Quantum free energy of a cubic–quartic well at T = 1

With ħ and Boltzmann's constant 1, H = p²/2 + V on the whole line, and V = (1/2)x⁴ − 2x³ + 2x². Bound F = −T ln Z, where Z = tr e^(−H/T).

Bounds are rounded outwards (lower ones down, upper ones up), and the gaps between them come from the printed numbers, unless stated otherwise.

Take a Gaussian state centred at 1 with variances 2/3 in x and 7/6 in p. By Wick, ⟨x⁴⟩ = 19/3, ⟨x³⟩ = 3 and ⟨x²⟩ = 5/3, so ⟨H⟩ = 7/12 + 19/6 − 6 + 10/3 = 13/12. The variances' product is (n + ½)² = 7/9, and that Bose occupation n gives the entropy S = (n + 1)ln(n + 1) − n ln n ≈ 0.8146. Any state has ⟨H⟩ − TS ≥ F (Gibbs–Bogoliubov), so F ≤ 0.2688.

Oscillator states |n⟩ of frequency 4/3 about 1 have ⟨H⟩ = (27/64)n² + (65/192)n + 257/384, whose lowest values are 0.669, 1.430, 3.034, 5.482, 8.773. By Peierls's inequality their Boltzmann factors sum to at most Z, so all those with n ≤ 39 together give F ≤ 0.2183.

From below, V = (1/3)x² − (2/3)x − 1/18 + P with P = (1/2)(x² − 2x − 1/3)² ≥ 0. Dropping P lowers every level, and leaves a harmonic well with floor −7/18 at 1 and ω² = 2/3. The floor plus T ln(2 sinh(ω/2T)), about −0.3889 − 0.1751, gives F ≥ −0.5640.

Golden–Thompson, tr e^(A+B) ≤ tr e^A e^B, puts F above its classical value: Z ≤ √(T/2π) ∫e^(−V/T). The first factor is 0.39894, and interval arithmetic puts the integral at most 2.5267, so F ≥ −0.0080. Keeping ω²(x − 1)²/2 with the kinetic energy, for ω = 1, Mehler's kernel gives Z ≤ √(ω/(2π sinh(ω/T))) ∫exp((κ(x − 1)² − V)/T) with κ = ω²/2 − Tω tanh(ω/2T) ≈ 0.03788. The first factor is 0.36801, and with κ unrounded the integral is at most 2.6148, so F ≥ 0.0384.

Jensen's inequality for paths about their centroid (Feynman–Hibbs) smears V with variance 1/(12T) = 1/12 into (1/2)x⁴ − 2x³ + (9/4)x² − (1/2)x + 17/96. The same formula then bounds Z from below, with an integral of at least 2.21215, so F ≤ 0.1250. Binding paths to their centroid with frequency ω = 2 (Feynman–Kleinert) cuts the variance to v = (T/ω²)(u coth u − 1) ≈ 0.07826, where u = ω/2T, and adds T ln(sinh u/u) − ω²v/2 ≈ 0.00492. The potential is then about 0.5x⁴ − 2x³ + 2.235x² − 0.4696x + 0.1706. Unrounded, it gives an integral of at least 2.2184, so F ≤ 0.1222.

Another split, picked for its gap in a larger basis, is V = 3x² − 6x − 9/2 + P with P = (1/2)(x² − 2x − 3)². Now keep P, and let Π project on the harmonic well's lowest states. The levels of ΠHΠ bound F from above. Replacing P by the smaller PΠ(ΠPΠ)⁻¹ΠP (Bazley–Fox) bounds it from below, and changes only finitely many harmonic levels, so the rest sum exactly. Gaps are relative to the estimated mean energy above V's minimum, Δ ≈ 0.995.
states | F ≥ | F ≤ | gap/Δ | time
2 | −1.818 | 0.675 | 251% | <0.01 s
4 | 0.021 | 0.210 | 19% | <0.01 s
6 | 0.1151 | 0.1207 | 0.56% | <0.01 s
8 | 0.1163 | 0.1176 | 0.13% | <0.01 s
12 | 0.116518 | 0.116539 | 0.0021% | <0.01 s
16 | 0.1165214 | 0.1165219 | 5.0×10⁻⁵% | <0.01 s
With 8 states the first levels lie in [0.5688, 0.5694], [1.3564, 1.3572], [2.889, 2.898], [4.66, 4.69], [6.68, 6.72]. With the first split, 12 states would leave an unrounded gap of 0.85% of Δ. That split's harmonic bound beats the first row's lower bound.

These are the bounds on F over a range of temperatures, with each simple method's parameters chosen anew.
T | harmonic: F ≥ | classical: F ≥ | Mehler: F ≥ | 16 states | Gaussian: F ≤ | Peierls: F ≤ | Hibbs: F ≤ | Kleinert: F ≤
4 | −5.639 | −4.168 | −4.138 | [−4.110, −4.107] | −3.730 | −3.892 | −4.108 | −4.108
2 | −1.960 | −1.080 | −1.041 | [−0.995, −0.994] | −0.753 | −0.851 | −0.992 | −0.993
1 | −0.564 | −0.008 | 0.038 | [0.116, 0.117] | 0.269 | 0.219 | 0.125 | 0.123
1/2 | −0.067 | 0.292 | 0.343 | [0.470, 0.471] | 0.564 | 0.552 | 0.500 | 0.489
1/4 | 0.081 | 0.316 | 0.371 | [0.558, 0.559] | 0.622 | 0.621 | 0.631 | 0.598